Stability against breakup of charges (+3, −2, −1, −1) of masses (∞, 1.5, 1, 1)

Four point charges move in continuous three-dimensional space, with H = Σ pᵢ²/2mᵢ + Σᵢ<ⱼ qᵢqⱼ/rᵢⱼ and ħ = 1. Particles 1 to 4 have charges +3, −2, −1, −1 and masses ∞, 1.5, 1, 1. E is the bottom of the spectrum, with identical particles symmetric in space. Labels such as 12 name groups of particles. Is there a bound state, and by how much?

All bounds are rounded outwards (lower ones down, upper ones up). Percentages come from the printed numbers and, except the first trial function's, are rounded down.

By the HVZ theorem the continuum starts at the lowest breakup into two fragments. A trial energy proves binding only against lower bounds on those. A fragment with no attraction counts as 0, and a pair with attraction −g/r and ν = 1/mᵢ + 1/mⱼ has −g²/(2ν). Triples are bounded below by a verified local energy (Barta) or by their pairs. Upper bounds come from Gaussians or from their own breakups. Rounded outwards:
12: g = 6, ν = 2/3, energy −27
13, 14: g = 3, ν = 1, energy −4.5
123, 124: [−27.6237, −27.5683], at least 2.1% below its pair 12
134: [−7.2922, −7.2799], at least 61% below its pair 13

The breakups, up to symmetry, are:
fragments | their charges | energy
123 + 4 | 0, −1 | [−27.6237, −27.5683]
12 + 34 | +1, −2 | −27
134 + 2 | +1, −2 | [−7.2922, −7.2799]
13 + 24 | +2, −3 | −4.5
234 + 1 | −4, +3 | 0
The lowest is 123 + 4.

A first trial function is exp(−Σ aᵢⱼrᵢⱼ²), with a₁₂ = 23, a₁₃ = a₁₄ = 0.12 and the rest zero. Its kinetic energy is (3/2)Σaν ≈ (3/2)(23 × 2/3 + 2 × 0.12 × 1) ≈ 23.36. Each ⟨1/r⟩ is √(8/(πΩ)), where Ω is the pair's resistance in a network of conductances aᵢⱼ: Ω₁₂ = 0.04348, Ω₁₃ = Ω₁₄ = 8.333, Ω₂₃ = Ω₂₄ = 8.377, Ω₃₄ = 16.67. The potential energy is −6 × 7.653 − 6 × 0.5528 + 4 × 0.5513 + 0.3908 ≈ −46.64. The total, about −23.28, is 16% short of −27.6237.

Sums of such Gaussians, symmetrized and with every aᵢⱼ locally optimized as a random search adds terms, under a growing cap on their widths, give in ball arithmetic the upper bounds U. Margins are relative, and rounded down.
Gaussians | U | margin below −27.6237 | below −27.5683 (no proof) | seconds
1 | −23.37 | −15.4% | −15.3% | 0.04
3 | −27.29 | −1.21% | −1.01% | 0.1
8 | −27.53 | −0.340% | −0.139% | 0.4
20 | −27.5823 | −0.150% | 0.0507% | 1.1
60 | −27.5978 | −0.0938% | 0.107% | 2.9
200 | −27.5992 | −0.0887% | 0.112% | 13

The best U is 0.031 below the fragments' own upper bound, but two upper bounds prove nothing. Binding stays unproved until 123 + 4 can be shown to lie above −27.5992. A separate splitting of H into triples gives E ≥ −27.750, so the binding energy is at most 0.182.

In the last trial state (⟨1/r⟩ is rounded so as to raise the energy, and ⟨r⟩ is uncertified):
pairs | qᵢqⱼ | ⟨1/r⟩ | ⟨r⟩ | ⟨r⟩ of the pair alone
12 | −6 | 8.9721 | 0.167 | 0.167
13, 14 | −3 | 0.79832 | 2.46 | 0.500
23, 24 | +2 | 0.76874 | 2.47 | –
34 | +1 | 0.34929 | 4.01 | –